Casimir bounds for Ni₆Mn₅ as an open chain of 11

Sites 1, 4, 6, 8, 11 are Mn²⁺ (s = 5/2); sites 2, 3, 5, 7, 9, 10 are Ni²⁺ (s = 1). H = Σ J Sᵢ·Sⱼ over 10 bonds (model values, cm⁻¹):
J = 12 on 1–2, 10–11
J = 8 on 3–4, 5–6, 6–7, 8–9
J = 4 on 2–3, 9–10
J = 2 on 4–5, 7–8
Bound E₀, the lowest of its 5,668,704 energies, by splitting H into solvable pieces.

Bounds are rounded outwards (lower ones down, upper ones up). Gaps, the slack and its shares come from the printed numbers.

If H is a sum of pieces, E₀ is at least the sum of their lowest eigenvalues. S(A) sums the spins on the sites A, so S(A)² = Σ s(s+1) + 2Σ Sᵢ·Sⱼ. Two such spins of sizes a and b, coupled to c (written a ⊗ b → c), have S(A)·S(B) = [c(c+1) − a(a+1) − b(b+1)]/2. Images are under (1 11)(2 10)(3 9)(4 8)(5 7).

Minimizing each bond, E₀ ≥ −2×12×1×(5/2 + 1) − 2×4×1×(1 + 1) − 4×8×1×(5/2 + 1) − 2×2×1×(5/2 + 1) = −226. That would need S₂·S(1,3) = −3.5 − 2 = −5.5, below its minimum −4.5.

A star is a site with some of its neighbours. A linear program shares the couplings among stars:
  4 S₃·S(2,4) ≥ −4×1×(7/2 + 1) = −18; likewise S₉·S(8,10)
  2 S₅·S(4,6) ≥ −2×1×(5 + 1) = −12; likewise S₇·S(6,8)
  6 S₆·S(5,7) ≥ −6×2×(5/2 + 1) = −42
  12 S₁·S₂ ≥ −12×1×(5/2 + 1) = −42; likewise S₁₀·S₁₁
  4 S₃·S₄ ≥ −4×1×(5/2 + 1) = −14; likewise S₈·S₉
Pairs in several pieces get their full J: 2×4 = 8 on 3–4; 6 + 2 = 8 on 5–6 (and pairs equivalent by symmetry). So E₀ ≥ −2×18 − 2×12 − 42 − 2×42 − 2×14 = −214.

Any state's mean energy bounds E₀ from above. A collinear state with 2, 4, 6, 8, 10 down satisfies every bond and gives −2×30 − 4×20 − 2×5 − 2×4 = −158. In a coupled state Sᵢ acts as gᵢS(A) (projection theorem), with g = 1 at first. Joining A to B adds the energy K times the product S(A)·S(B), where K = Σ J gᵢgⱼ over the bonds between them:
  Align S(5,7) to 2: g = 1/2.
  S₃ with S₄, 1 ⊗ 5/2 → 3/2: product (3.75 − 2 − 8.75)/2 = −3.5, K = 8, energy −28; g scales by (2 − 3.5)/3.75 = −2/5 and 7/5.
  S₁₀ with S₁₁, 1 ⊗ 5/2 → 3/2: product (3.75 − 2 − 8.75)/2 = −3.5, K = 12, energy −42; g scales by (2 − 3.5)/3.75 = −2/5 and 7/5.
  S₈ with S₉, 5/2 ⊗ 1 → 3/2: product (3.75 − 8.75 − 2)/2 = −3.5, K = 8, energy −28; g scales by (8.75 − 3.5)/3.75 = 7/5 and −2/5.
  S(5,7) with S₆, 2 ⊗ 5/2 → 1/2: product (0.75 − 6 − 8.75)/2 = −7, K = 2×8×(1/2) = 8, energy −56; g scales by (6 − 7)/0.75 = −4/3 and 7/3.
  S(3,4) with S(5,6,7), 3/2 ⊗ 1/2 → 2: product (6 − 3.75 − 0.75)/2 = 0.75, K = 2×(−2/3)×(7/5) = −28/15, energy −1.4; g scales by (3.75 + 0.75)/6 = 3/4 and 1/4.
  S₁ with S₂, 5/2 ⊗ 1 → 3/2: product (3.75 − 8.75 − 2)/2 = −3.5, K = 12, energy −42; g scales by (8.75 − 3.5)/3.75 = 7/5 and −2/5.
  S(3…7) with S(8,9), 2 ⊗ 3/2 → 7/2: product (15.75 − 6 − 3.75)/2 = 3, K = 2×(−1/6)×(7/5) = −7/15, energy −1.4; g scales by (6 + 3)/15.75 = 4/7 and 3/7.
  S(1,2) with S(3…9), 3/2 ⊗ 7/2 → 2: product (6 − 3.75 − 15.75)/2 = −6.75, K = 4×(−2/5)×(−6/35) = 48/175, energy −324/175; g scales by (3.75 − 6.75)/6 = −1/2 and 3/2.
  S(1…9) with S(10,11), 2 ⊗ 3/2 → 1/2: product (0.75 − 6 − 3.75)/2 = −4.5, K = 4×(−2/5)×(−9/35) = 72/175, energy −324/175.
So E₀ ≤ −2×28 − 2×42 − 56 − 2×1.4 − 2×324/175 < −202.50, with S = 1/2.

method | certified E₀ | relative gap to −206.82
10 bonds | ≥ −226.00 | 9.3%
+ 9 stars | ≥ −214.00 | 3.5%
+ mixtures of S(A)², S(B)², S(A)·S(B) on pairs, ≤ 6 connected sites, stars or bicliques (<0.1 s) | ≥ −214.00 | 3.5%
SDP, ⟨O†O⟩ ≥ 0 for O linear in the spins (30 moments, <0.1 s) | ≥ −267.00 | 29%
SDP, O quadratic (820 moments, 0.6 s) | ≥ −207.09 | 0.13%
collinear | ≤ −158.00 | 24%
coupled | ≤ −202.50 | 2.1%
matrix-product state (55 multiplets kept, S = 1/2, 1 s) | ≤ −206.82 | 0

Uncertified ⟨Sᵢ·Sⱼ⟩, averaged over images, in the matrix-product state (coupled state in brackets): −3.48 (−3.50) on 1–2, −0.75 (−0.46) on 2–3, −3.46 (−3.50) on 3–4, −1.96 (−0.70) on 4–5, −3.38 (−3.50) on 5–6. The last split's slack, −206.82 + 214 = 7.18, divides among its pieces by how far their means in that state (from unrounded correlations) exceed their minima:
piece | mean | minimum | share with images
2 S₅·S(4,6) | −10.67 | −12 | 37%
4 S₃·S(2,4) | −16.87 | −18 | 31%
6 S₆·S(5,7) | −40.52 | −42 | 21%
12 S₁·S₂ | −41.75 | −42 | 7%
4 S₃·S₄ | −13.86 | −14 | 4%